NH⁷⁺ at a bond length of 0.4: a short moment bootstrap, with its complete proof

An electron moves around two fixed nuclei on the z axis: A, of charge 7, at z = −0.2, and B, of charge 1, at z = 0.2. Its distances are a from A and b from B. E is the ground-state energy. In atomic units, without the constant Coulomb energy between A and B,
  H = −∇²/2 + V, with V = −7/a − 1/b.
A large variational calculation gives a computed E, which guides the searches but is not used in the proofs. The task is to bound E from both sides without a basis set, by a proof that can be checked by hand.

Use the prolate spheroidal coordinates λ = 5(a + b)/2 and μ = 5(a − b)/2, and let p = λ² − μ², so that λ ≥ 1, −1 ≤ μ ≤ 1 and V = 30μ/p − 40λ/p. The lowest state is unique and has no nodes, so it is a function of λ and μ. With Δ = ∇²,
  |∇λ|² = 25(λ² − 1)/p, |∇μ|² = 25(1 − μ²)/p, ∇λ·∇μ = 0, Δλ = 50λ/p, Δμ = −50μ/p.

Let ψ be the lowest state, ⟨X⟩ the mean of X with weight |ψ|², and g = ∇ ln ψ. For any function f, ⟨f(H − E)⟩ = 0, which after integrating by parts reads
  ⟨f|g|²/2 + f(V − E) − Δf/4⟩ = 0.
For any vector field Y, integrating by parts gives
  ⟨Y·g + div Y/2⟩ = 0,
where div(h∇v) = ∇h·∇v + hΔv. Here Y and ∇f must stay bounded near the charges, have no jumps, and grow at most like a power, so that no boundary term is left. The bootstrap keeps a few of these identities, forgets that they come from a wave function, and allows any probability distribution of the configuration and of g that satisfies them. The bound is the lowest energy of any allowed distribution. An identity that this distribution already satisfies can't improve it alone. One that it violates may not either, if other distributions tie with it. To prove a bound, add the identities with multipliers, so that f and Y become sums. Completing the square in g gives
  ⟨f(V − E) − Δf/4 + div Y/2 − |Y|²/(2f)⟩ ≤ 0, provided that f ≥ 0.
So if the function in these brackets is nowhere negative with E₀ in place of E, then (E − E₀)⟨f⟩ ≥ 0, and E ≥ E₀. “Proved” means that this was verified rigorously for all configurations by Bernstein subdivision. Proved bounds are rounded outwards, the window comes from the printed bounds, and its percentage is rounded up. Limits are for ε → 0⁺, and a vanishing probability can still add to a mean that is large there. The distributions are rounded, so they meet even the kept identities only to within about 3% of their terms.

Each round scans a list of 7 simple identities for single additions, taking each f with its matching Y. It also looks for groups, by adding all the identities up to some degree and, if they gain, dropping the least useful in turn. It sets aside additions that gain too little, are numerically doubtful, or would bring more than 6 new identities or 9 in all. Of the rest it keeps the one with the largest estimate of ln(old gap/new gap)/(n + 1), even if another has a better bound. Here n is the number of identities added, and the gap is to the computed E. Any other additions shown are picked afterwards, and only if their bounds are worse and don't nearly tie. The tests on the distributions also come afterwards, and play no part in the choice.

Start with (1) and (2):
  (1) f = 1: ⟨|g|²⟩/2 + 30⟨μ/p⟩ − 40⟨λ/p⟩ − E = 0.
  (2) Y = ∇λ: ⟨∇λ·g⟩ + 25⟨λ/p⟩ = 0.
With f = 1 and Y = 2.8∇λ, E ≥ −98 is proved.
The allowed distribution with the lowest energy is about this one (computed), which no wave function has:
  probability 1 at λ = 1/ε + 1, μ = 0 (far away, in the midplane), with g = −2.8∇λ
  probability 5.6ε at λ = 1, μ = ε − 1 (at A), with g = −2.8∇λ

Round 1. Some of the candidate identities, tested on this distribution with E = −98:
  (3) f = λ: ⟨λ|g|²⟩/2 − 25⟨λ/p⟩/2 − 40⟨λ²/p⟩ + 30⟨λμ/p⟩ − E⟨λ⟩ = 0.
    Here the left side tends to +∞.
  (4) Y = λ∇λ: ⟨λ∇λ·g⟩ + 75⟨λ²/p⟩/2 − 25⟨1/p⟩/2 = 0.
    Here the left side tends to −∞.
  (5) Y = ∇μ: ⟨∇μ·g⟩ − 25⟨μ/p⟩ = 0.
    Here the left side is 0 + 70.0 ≈ 70.0.
  (6) f = λ²: ⟨λ²|g|²⟩/2 + 25⟨1/p⟩/2 − 75⟨λ²/p⟩/2 − 40⟨λ³/p⟩ + 30⟨λ²μ/p⟩ − E⟨λ²⟩ = 0.
    Here the left side tends to +∞.
  (7) Y = λ²∇λ: ⟨λ²∇λ·g⟩ + 50⟨λ³/p⟩ − 25⟨λ/p⟩ = 0.
    Here the left side tends to −∞.
Adding identities to those kept so far would give (computed):
  (3) and (4): E ≥ −85
  (5): E ≥ −32
  (6) and (7): E ≥ −85
Keep (5). The optimum is near f = 1 and Y = 1.6∇λ + 1.2∇μ.
One more round was tried, but did not end in a better proved bound. The best bound proved along the way, by Bernstein subdivision, is E ≥ −32, with f = 1 and Y = 1.6∇λ + 1.2∇μ.

For a short proof, settle for E₀ = −33. Try larger and larger scales for the multipliers, rounding them to whole numbers one at a time and optimizing the rest again. The shortest proof found has f = 5 and Y = 8∇λ + 6∇μ. Then
  Δf = 0
  div Y = 100(4λ − 3μ)/p
  |Y|² = 1600(λ² − 1)/p + 900(1 − μ²)/p
  U = f(V − E₀) − Δf/4 + div Y/2 = 165
No term of f is negative, so it remains to show that 2fU ≥ |Y|². Multiply by D = λ² − μ², which is positive:
  2DU = 330λ² − 330μ²
  D|Y|² = −700 + 1600λ² − 900μ²
  N = D(2fU − |Y|²) = 700 + 50λ² − 750μ²
Take out factors that can't be negative in any configuration:
  N = 700(1 − μ²) + 50(λ² − μ²)
In the final forms, every term is a product of squares and of factors that are nonnegative in the allowed ranges, so N ≥ 0 everywhere, and E ≥ −33.

For an upper bound, try ψ = P exp(−S), with S = αλ and P a polynomial. With the parameters optimized (computed), a constant polynomial gives −19.21.
For one more term in it, 10 candidates are tried. The best, and a few of those that do clearly worse, would give:
  λμ²: −19.42
  λ²: −19.21
  μ: −25.05
  μ²: −19.45
  λ²μ²: −19.32
Keep μ.
The other nine are tried for the next term, and are listed in the same way:
  λμ: −25.05
  λ³: −25.05
  μ²: −26.79
Keep μ².

Take S = 7λ/5 and P = 2 − 3μ + 2μ². By the variational principle E ≤ ⟨WP² + |∇P|²/2⟩/⟨P²⟩, where ⟨X⟩ is now the mean of X with weight exp(−2S). Here
  W = V + ΔS/2 − |∇S|²/2 = (49 − 10λ + 60μ − 49λ²)/(2p)
  P² = 4 − 12μ + 17μ² − 12μ³ + 4μ⁴
  |∇P|²/2 = 25(9 − 24μ + 7μ² + 24μ³ − 16μ⁴)/(2p)
The volume element is proportional to λ² − μ², with μ from −1 to 1 and λ from 1 to ∞. Every integrand is then a polynomial times exp(−kλ), and the integrals Aₙ of λⁿ exp(−kλ) obey Aₙ = A₀ + nAₙ₋₁/k.
With the exact means, ⟨P²⟩ = 1731/185 and ⟨WP² + |∇P|²/2⟩ ≈ −250.57, which proves E ≤ −26.77.

Together, −33 ≤ E ≤ −26.77, a window of 6.23. The continuum starts at 0, so the state is bound, and the window is at most 24% of its binding energy.